An off-centre donor in a parabolic dot and a magnetic field

The confinement has ω_x = 0.25, ω_y = 0.25 and ω_z = 0.25, and B = 1 lies along z. In effective atomic units and without spin, H = ½(p + A)² + 0.03125x² + 0.03125y² + 0.03125(z − 1)² − 1/r, with A = (−½y, ½x, 0). Enclose E, the lowest level with L_z = m = 0, in the 3D continuum.

Bounds, including intermediate ones, are rounded outwards (lower ones down, upper ones up), and each ε up to which W ≥ 0 is proved is rounded down. Gaps and percentages come from the printed numbers.

In this sector H = H₀ − 1/r with H₀ = ½p² + (5/32)ρ² + 0.03125z² − 0.0625z + 0.03125, where ρ² = x² + y². Its transverse frequency is 0.5590. Its spectrum in the sector starts at E₀ = 0.5590 + 0.5·0.25 ≈ 0.6840.

Dropping the harmonic terms leaves the Coulomb level n = 1, so E ≥ −1/2. By the diamagnetic inequality, 0.415(p + A)² − 1/r ≥ −0.5/0.83. The rest of H is at least 0.1851, so E ≥ −0.4174. Giving 0.4p² to the attraction puts its level n = 1 at −0.5/0.8. Then H₀ − 0.4p² starts at 0.68402·√0.2 ≥ 0.3059. Together, E ≥ −0.3191. From above, the trial function e^(−λr) with nℓ = 1s has ⟨H⟩ = 0.5λ² − λ + 0.03125 + 0.34375/λ², and λ = 1.3 gives E ≤ −0.2203.

To prove E ≥ ε, show that H − ε has no negative eigenvalue. For a share t of the kinetic energy, write H − ε = [t(p² + λ²)/2 − 1/r] + W. The bracket is diagonal in the Sturmians, which are Coulomb functions with the common exponent λ and ⟨1/r⟩ = 1. Its entries are tλn − 1, with n = radial nodes + ℓ + 1, so only the first few are negative. If W ≥ 0, then W ≥ WP(PWP)⁻¹PW for any projector P (Aronszajn), and with P on a few Sturmians that leaves a finite matrix. For one function φ, with w = ⟨s, Wφ⟩ on each Sturmian s, the determinant changes sign, so that one negative eigenvalue is lifted, if ⟨φ, Wφ⟩ + Σw²/(tλn − 1) < 0. Sturmians left out of a table have w = 0.

Take t = 0.608, λ = 1.5 and ε = −0.2565. Then H₀ − 0.304p² starts at 0.68402·√0.392 ≥ 0.42826. That is at least ε + tλ²/2 = 0.4275, so W ≥ 0. For the single Sturmian φ with nℓ = 1s,
  Wφ = [0.588/r − 0.83725 + (5/32)ρ² + 0.03125z² − 0.0625z]φ.
The table has each operator's element between s and φ at λ = 1. By scaling, w is their sum with the weights −0.83725/1.5 ≈ −0.55817, 0.15625/1.5³ ≈ 0.046296, 0.03125/1.5³ ≈ 0.0092593 and −0.0625/1.5² ≈ −0.027778, plus 0.588 for s = φ.
s (nℓ) | overlap | ρ² | z² | z | w | tλn − 1 | w²/(tλn − 1)
1s | 1 | 2 | 1 | 0 | 0.13168 | −0.088 | −0.19704
2s | −√2/2 | −3√2 | −3√2/2 | 0 | 0.17863 | 0.824 | 0.038724
2p | 0 | 0 | 0 | √2 | −0.039284 | 0.824 | 0.0018729
3s | 0 | 2√3 | √3 | 0 | 0.17641 | 1.736 | 0.017927
3p | 0 | 0 | 0 | −√2/2 | 0.019642 | 1.736 | 2.22e-4
3d | 0 | −√6 | √6 | 0 | −0.090721 | 1.736 | 0.0047410
4s | 0 | −1 | −1/2 | 0 | −0.050926 | 2.648 | 9.79e-4
4d | 0 | 1 | −1 | 0 | 0.037037 | 2.648 | 5.18e-4
The last column and ⟨φ, Wφ⟩ = 0.13168 add up to −3.8e-4 < 0. That lifts the bracket's only negative entry, so E ≥ −0.2565.

A mixture φ = Σ c·s does better, at t = 0.6, λ = 1.5 and ε = −0.253. Then H₀ − 0.3p² starts at 0.68402·√0.4 ≥ 0.43261. That covers ε + tλ²/2 = 0.422. With ⟨X⟩ for ⟨s, Xφ⟩ at λ = 1.5,
  w = ⟨s, Wφ⟩ = 0.6·n·c − 0.84075⟨1⟩ + 0.15625⟨ρ²⟩ + 0.03125⟨z²⟩ − 0.0625⟨z⟩.
s (nℓ) | c | ⟨1⟩ | ⟨ρ²⟩ | ⟨z²⟩ | ⟨z⟩ | w | tλn − 1 | w²/(tλn − 1)
1s | 20 | 14.276 | 13.340 | 6.6698 | 0 | 2.290 | −0.1 | −52.44
2s | −2 | −11.278 | −27.632 | −13.816 | 0 | 2.333 | 0.8 | 6.804
2p | 0 | 0 | 0 | 0 | 14.149 | −0.8843 | 0.8 | 0.9775
3s | −1 | −0.3670 | 18.51 | 9.255 | 0 | 1.690 | 1.7 | 1.680
3p | 0 | 0 | 0 | 0 | −6.575 | 0.4109 | 1.7 | 0.099
3d | 0 | 0 | −15.46 | 15.46 | 0 | −1.933 | 1.7 | 2.198
4s | 0 | 1.1547 | 2.4408 | 1.2204 | 0 | −0.5513 | 2.6 | 0.12
4p | 0 | 0 | 0 | 0 | −2.037 | 0.1273 | 2.6 | 0.0062
4d | 0 | 0 | 3.256 | −3.256 | 0 | 0.4070 | 2.6 | 0.064
5s | 0 | 0 | −7.306 | −3.653 | 0 | −1.256 | 3.5 | 0.4507
5p | 0 | 0 | 0 | 0 | 1.2172 | −0.07608 | 3.5 | 0.0017
5d | 0 | 0 | 4.193 | −4.193 | 0 | 0.5241 | 3.5 | 0.078
6s | 0 | 0 | 2.095 | 1.048 | 0 | 0.3601 | 4.4 | 0.029
6d | 0 | 0 | −1.568 | 1.568 | 0 | −0.1960 | 4.4 | 0.0087
Here Σ cw = 39.44 and the last column sums to −39.92. Their total is negative, so E ≥ −0.253.

Now P takes all Sturmians with n ≤ N. The upper bound is Rayleigh–Ritz's in the same shells, with its own λ, and both are checked in interval arithmetic.
N | functions | λ | t | lower | upper | gap/binding | seconds, given λ
1 | 1 | 1.5 | 0.608 | −0.2563 | −0.220 | 0.039 | 0.01
2 | 3 | 1.9 | 0.426 | −0.2531 | −0.2399 | 0.014 | 0.01
3 | 6 | 1.5 | 0.604 | −0.25066 | −0.2482 | 0.0026 | 0.01
5 | 15 | 2.5 | 0.267 | −0.25007 | −0.24978 | 3.1e-4 | 0.02
7 | 28 | 2.5 | 0.2673 | −0.2499165 | −0.2499059 | 1.1e-5 | 0.02
10 | 55 | 2.5 | 0.2673 | −0.24991085 | −0.24991069 | 1.7e-7 | 0.04
With E₀ ≈ 0.684016994, the binding energy obeys 0.93392768 ≤ E₀ − E ≤ 0.93392785, and relative gaps use its lower end. The earlier lower bounds fall short of the best upper one by 27% (free atom), 18% (diamagnetic inequality), 7.4% (shared kinetic energy), 0.71% (one-function projection) and 0.33% (mixture). For a host like GaAs (mass 0.067, permittivity 12.5) the energy unit is 11.7 meV, so this level lies about 10.9 meV below E₀ at 6.75 T.

Perturbation theory from −1/2 adds 0.375 at first order, and −0.4234 (ℓ = 0), −9/1024 (ℓ = 1) and −5/96 (ℓ = 2) at second order. Its total, −0.609, is below the best lower bound by 38% of the binding energy.

Keeping only the lowest angular momenta, at N = 7 and the same λ, with t searched afresh:
max ℓ | its weight in ψ at N = 10 (uncertified) | lower | upper
0 | 0.99116 | −0.2523 | −0.2416
1 | 0.00431 | −0.2513 | −0.2441
2 | 0.00438 | −0.249939 | −0.24965
3 | 9.5e-5 | −0.249932 | −0.24979
4 | 5.1e-5 | −0.2499166 | −0.249899

At N = 7 and λ = 2.5, a small t leaves more Sturmians with tλn < 1, and a large t makes W ≥ 0 fail sooner:
t | 1/(tλ) | W ≥ 0 is proved up to ε = | lower
0.03 | 13.3 | 0.5799 | none found
0.07 | 5.71 | 0.4408 | −0.25009
0.1 | 4.00 | 0.3364 | −0.249979
0.2673 | 1.50 | −0.2499 | −0.2499165
0.53 | 0.755 | −1.1874 | −1.188

The best Ritz function's moments (uncertified), with the first trial's in brackets, are ⟨1/r⟩ ≈ 1.24 (1.30), ⟨ρ²⟩ ≈ 0.991 (1.18), ⟨z²⟩ ≈ 0.651 (0.592) and ⟨z⟩ ≈ 0.105 (0).

Other levels, bounded the same way:
sector | level | lower | upper | level − E ≥ | ≤
m = −1 | 1 | 0.20482 | 0.20483 | 0.45473 | 0.45475
m = −2 | 1 | 0.37870 | 0.37871 | 0.62861 | 0.62863
m = −3 | 1 | 0.49816 | 0.49817 | 0.74807 | 0.74809

The sector's lowest level of H + gz is concave in g, and its slope is the mean ⟨z⟩. So the chords between lower bounds at ±g and E ≤ −0.24991069 enclose that mean.
g | lower at g | lower at −g | mean ≥ | ≤
0.02 | −0.24815455 | −0.25236384 | 0.087 | 0.123
0.002 | −0.24970426 | −0.25012443 | 0.1032 | 0.1069
0.0002 | −0.24988989 | −0.24993192 | 0.1040 | 0.1062